Orientation of ³⁵Cl¹⁹F in 200 kV/cm and 500 GW/cm²

Treat ³⁵Cl¹⁹F as a rigid linear rotor with B = 15.3 GHz. A static field of 200 kV/cm acts on its dipole of 0.9 D, and a nonresonant laser of 500 GW/cm², polarized along that field, acts on its polarizability anisotropy of 0.97 Å³ (B3LYP/def2-TZVPPD). The coupling is 0.5034 GHz per D·kV/cm and 0.3163 GHz per Å³·GW/cm². In units of B, rounded, with constants dropped and nuclear spin ignored,

H = J² − 5.92 cos θ − 10 cos²θ,

where θ is the angle between axis and field. The angular momentum J has projection M = 2 on the field. Bound the lowest energy E in this sector, and its ⟨cos θ⟩. All claims are about this model, not about experiment.

Bounds, including derived ones and the tabulated min U and max U, are rounded outwards (lower ones down, upper ones up). Slacks come from the printed numbers.

Put c = cos θ and write the state's θ dependence as (1 − c²)f(c). Then H takes f to −(1 − c²)f″ + 6cf′ + (6 − 5.92c − 10c²)f. Dropping the derivatives gives E ≥ −9.92, from c = 1. The field-free state f = 1 has ⟨c⟩ = 0 and ⟨c²⟩ = 1/7, so E ≤ 4.572.

For f = exp(∫W dc) the local energy is

U = 6 − 5.92c − 10c² + 6cW − (1 − c²)(W′ + W²),

and Barta's inequalities put E between its least and greatest values on [−1, 1]. The least is concave in W, so finding a good polynomial W is a convex problem.

W = 1 gives U = 5 + 0.08c − 9c², with minima −4.08 at c = −1 and −3.92 at c = 1.

W = 1.16 + 1.27c gives U = 3.3844 − 1.9064c − 1.3773c² + 2.9464c³ + 1.6129c⁴, with minima 2.580 at c = −1 and 2.553 at c = 0.52.

W = 1.3505 + 1.184c − 0.394c² gives U ≈ 2.99215 − 0.22698c − 0.22581c² + 0.97898c³ + 0.18243c⁴ − 0.93299c⁵ + 0.15524c⁶, with minima 2.9235 at c = −0.7, 2.9236 at c = 0.4 and 2.9230 at c = 1.

In the table, Ritz's upper bound uses a polynomial f of one degree more than W. Degree 25 gives E ≤ 2.95519043, which is 1.62 below the field-free state's energy. Slack is the distance from min U up to that bound, relative to 1.62. The moments are those of the dual optimum, an uncertified distribution on the lowest points of U.

degree of W | min U | slack | max U | Ritz | ⟨c⟩ | ⟨c²⟩ | time
0 | −4.1 | 436% | 5.1 | 3.59 | 0.000 | 1.000 | 30 ms
1 | 2.55 | 25% | 4.7 | 3.07 | 0.410 | 0.326 | 60 ms
2 | 2.923 | 2.0% | 3.29 | 2.969 | 0.408 | 0.280 | 70 ms
3 | 2.9505 | 0.29% | 4.9 | 2.95619 | 0.396 | 0.274 | 100 ms
5 | 2.95481 | 0.023% | 2.976 | 2.9551927 | 0.401 | 0.274 | 100 ms
7 | 2.955126 | 0.0040% | 2.9595 | 2.95519043 | 0.401 | 0.274 | 200 ms
10 | 2.95518957 | 5.3×10⁻⁵% | 2.9564 | 2.95519043 | 0.401 | 0.273 | 400 ms

The state of degree 25 has ⟨c⟩ = 0.401 and ⟨c²⟩ = 0.273. Altogether 2.95518957 ≤ E ≤ 2.95519043, or about 45.21 GHz for ³⁵Cl¹⁹F. Ritz's bound is at least as close as Barta's in every row. The constant W = 5.92/6 would make U flat, and the bound exact, if the cos²θ coupling were W² ≈ 0.974 in place of 10.

E is concave in the coupling x = 5.92 of cos θ, with slope −⟨cos θ⟩. Lower bounds on either side (each from its own W), with the Ritz bound at x (rounded up), therefore enclose the slope. W of degree 0 gives E ≥ −8 at x = −24.08 and E ≥ −16 at 35.92, so (−8 − 3)/30 ≤ ⟨cos θ⟩ ≤ (3 + 16)/30, or −0.4 ≤ ⟨cos θ⟩ ≤ 0.7. W of degree 1 gives E ≥ 3.6 at x = 2.92 and E ≥ 1.2 at 8.92, so (3.6 − 3)/3 ≤ ⟨cos θ⟩ ≤ (3 − 1.2)/3, or 0.20 ≤ ⟨cos θ⟩ ≤ 0.60. W of degree 10 gives E ≥ 2.9591939 at x = 5.91 and E ≥ 2.9511814 at 5.93, so (2.9591939 − 2.9551905)/0.01 ≤ ⟨cos θ⟩ ≤ (2.9551905 − 2.9511814)/0.01, or 0.40034 ≤ ⟨cos θ⟩ ≤ 0.40091. The mean dipole of ³⁵Cl¹⁹F along the field is between 0.36030 and 0.36082 D.

Gaps and ratios use the printed bounds unless stated. Intermediate decimals and uncertified values are each rounded from full precision. The final lower bound is the table's at degree 10.